¹³C in the p3/2–p1/2 shell model with pairing and quadrupole forces

¹³C is modelled as four protons and five neutrons outside an inert ⁴He core, in the finite basis of the orbits 0p3/2 and 0p1/2 at ε = 0 and 3 MeV. They interact only through isovector pairing of time-reversed states, with G = 1.5 MeV (so that a J = 0 pair in one orbit gains (j + ½)G), and the force −1.5 MeV·(r₁r₂/b²)² P₂(cos θ₁₂) between distinct nucleons, for oscillator orbitals of length b. Bound the ground-state energy E, the lowest of 21 levels.

After allowing for any numerical error, bounds are rounded outwards (lower ones down, upper ones up). Gaps come from the printed numbers, and each set of other percentages is rounded to sum to 100%, counting any unlisted rest.

Diagonal elements of the interaction V, in MeV:
p3/2–p3/2, J = 0…3: −4.88, −0.38, 1.13, −0.38
p3/2–p1/2, J = 1, 2: −1.88, −0.38 (T = 0) and 1.88, 0.38 (T = 1)
p1/2–p1/2, J = 0, 1: −1.50, 0
Between J = 0 pairs in p3/2, p1/2, V ≈ [−4.88, −4.77; −4.77, −1.50].

Average over all determinants of protons (p3/2)⁴, neutrons (p3/2)⁴ (p1/2)¹. Pair counts times means of the unrounded V, isospin 0 then 1, are 10·(−0.375) + 18·0.125 for p3/2–p3/2 and 2·(−0.938) + 6·0.938 for p3/2–p1/2. With Σε = 3, this centroid gives E ≤ 5.26.

H is the sum over 36 pairs of V + (ε₁ + ε₂)/8, whose lowest eigenvalues, with their (J, T), are at least −8.013 (0, 1), −3.508 (1, 0), −0.376 (3, 0) and −0.140 (2, 1). So E ≥ 36·(−8.013) ≥ −288.47. By Sasaki's bound one pair state holds at most (9 − 1)/2 = 4 pairs, so filling the multiplets gives E ≥ 12·(−8.013) + 12·(−3.508) + 12·(−0.376) ≥ −142.77.

Minimizing ⟨H⟩ over two-body density matrices that obey necessary conditions gives a lower bound. Coupled to good angular momentum, the matrix has 15 entries, with ⟨T²⟩ ≥ 3/4. D, Q and G require ⟨O†O⟩ ≥ 0 for O = aa, a†a† and a†a, and T1 and T2 require ⟨O†O + OO†⟩ ≥ 0 for a†a†a† and a†a†a, in blocks labelled by the rank and isospin of O. Where a row's optimum clearly violates a block not yet imposed, one is named.
conditions | blocks, largest size | E ≥ | gap | violated eigenvalue | time
D | 6, 3 | −288.44 | 5442% | G(1, 0): −5.5 | 10 ms
DQ | 12, 3 | −11.90 | 224% | G(1, 0): −0.36 | 20 ms
DG | 14, 4 | −6.57 | 123% | Q(0, 1): −0.14 | 20 ms
DQG | 20, 4 | −2.82 | 52% | T2(3/2, 1/2): −0.024 | 20 ms
+T1 | 27, 5 | −2.82 | 52% | T2(3/2, 1/2): −0.024 | 30 ms
+T2 | 36, 17 | −2.44 | 45% | – | 70 ms
From above, Hartree–Fock (50 ms) gives 5.06 and diagonalization (21 states, 9 ms) gives −0.04. So −2.44 ≤ E ≤ −0.04 MeV, with the lower bound from the +T2 row, whose own certificate isn't printed. Gaps to that upper bound are shares of 5.30 MeV, the trial state's gain below the centroid.

In the trial state, the DQG certificate's squares make up its gap of 2.78 MeV (G 85%, Q 15%). Of its 8 G blocks, these matter most. Listed, from unrounded values, are the lowest eigenvalue at the DQ optimum, the MeV lost if the block is dropped, its squares' value in the trial state, and the main transitions in its leading square.
block | eigenvalue | loss | value | transitions
(1, 0) | −0.36 | 4.4 | 1.62 | 73% p3/2→p3/2, 17% p1/2→p1/2, 7% p1/2→p3/2
(2, 0) | −0.26 | 0.64 | 0.57 | 70% p1/2→p3/2, 30% p3/2→p1/2
(3, 0) | −0.19 | 0.12 | 0.17 | 100% p3/2→p3/2

The orbits' occupations (uncertified), and the number of pairs in the fullest J = 0 isotriplet, with I the total spin:
optimum | p3/2 | p1/2 | pairs | ⟨I²⟩
DQ | 6.44 | 2.56 | 4.43 | −6.9
DQG | 6.70 | 2.30 | 3.13 | 0.2
+T1 | 6.70 | 2.30 | 3.13 | 0.2
+T2 | 6.73 | 2.27 | 3.08 | 0.04
Hartree–Fock | 7.31 | 1.69 | 2.54 | 3.7
diagonalization | 7.09 | 1.91 | 2.88 | 0.8
The +T2 optimum is still no state, as an odd number of nucleons has ⟨I²⟩ ≥ 3/4.

Neighbouring nuclei, with the same H, have these two lower bounds and upper bound:
nucleus | DQG | +T2, proton number fixed exactly | E ≤
¹¹C | −16.92 | −11.88 | −9.05
¹²C | −13.99 | −12.47 | −12.43
¹³C | −2.82 | −0.40 | −0.04
For ¹³C itself, fixing the proton number sharpens the result to E ≥ −0.40 MeV. Removing a neutron from ¹³C changes E by −12.43 to −12.03 MeV.